Particular solutions in a convex quadrilateral

The vertices are A(1, 0), B(5, 2), C(1, 5) and D(0, 1), anticlockwise. Enclose the lowest eigenvalues of the continuum −∇² with hard walls.

Bounds are rounded outwards (lower ones down, upper ones up), and the relative error ε is rounded up.

In polar coordinates about a corner, with θ = 0 on the next side and continuous across the polygon, write [ν] = J_ν(1.31r) sin νθ. If ν is a multiple of 180°/angle, this vanishes on both adjacent sides. The sum u of the terms below solves −∇²u = 1.31²u exactly, and is fitted to be small on the walls. Every fit starts from an accurate finite-element estimate of the level.

corner | angle | terms | r, θ at (2, 2.5) | value there
A | 108.43° | 0.4[1.660] + 0.52[3.320] + 1.53[4.980] + 2.66[6.640] | 2.693, 41.6° | 0.1728
B | 63.43° | −1.99[2.838] + 0.56[5.675] | 3.041, 27.4° | −0.8423
C | 67.17° | 2.14[2.680] − 0.16[5.360] + 3.13[8.040] | 2.693, 35.8° | 0.9289
D | 120.96° | 1.18[1.488] − 1.13[2.976] + 0.42[4.464] − 2.68[5.952] + 0.45[7.440] | 2.500, 81.9° | 0.7437

side | u at its midpoint, corner by corner | proved bound on its size along the side
AB | 0.0296 − 0.0290 = 0.0006 | 0.0093
BC | 0.0344 − 0.0320 = 0.0024 | 0.0039
CD | −0.0295 + 0.0282 = −0.0013 | 0.0073
DA | −0.1174 + 0.1199 = 0.0025 | 0.0087

On the disc of radius 1.4 about (2, 2.5), the angular mean of u is 1.003 J₀(1.31r), whose square integrates to 1.003²π×1.4²(J₀² + J₁²), with J₀ = 0.320 and J₁ = 0.582 at the rim. So ‖u‖ ≥ 1.65. Then ε = (wall maximum)√area/‖u‖ ≤ 0.0093√12.5/1.65 ≤ 0.020, and Moler–Payne puts a level between 1.31²/(1 ± ε), in [1.682, 1.752]. It is λ₁, since finite elements prove λ₂ ≥ 3.89. Longer sums, with the wavenumber refitted, give:

terms | relative error ε | lower | upper | time
16 | 0.018 | 1.689 | 1.752 | 70 ms
24 | 0.0017 | 1.7172 | 1.7231 | 0.1 s
32 | 0.00019 | 1.71981 | 1.72047 | 0.1 s
40 | 2.4×10⁻⁵ | 1.720096 | 1.720180 | 0.1 s
48 | 1.4×10⁻⁶ | 1.7201353 | 1.7201402 | 0.2 s

With one corner left out and all 32 terms placed at the others, ε is 0.0069 without D (ν = 1.488), 0.0035 without A (ν = 1.660), 0.0035 without C (ν = 2.680) and 0.0029 without B (ν = 2.838).

Higher levels are enclosed in the same way, and numbered by finite-element bounds on their neighbours.

level | the one before ≤ | the next ≥ | ε, 48 terms | enclosure
2 | 1.73 | 4.18 | 2.0×10⁻⁶ | 3.924042 to 3.924059
3 | 3.93 | 6.98 | 5.7×10⁻⁷ | 4.2181283 to 4.2181332
4 | 4.22 | 7.33 | 1.6×10⁻⁶ | 7.089559 to 7.089583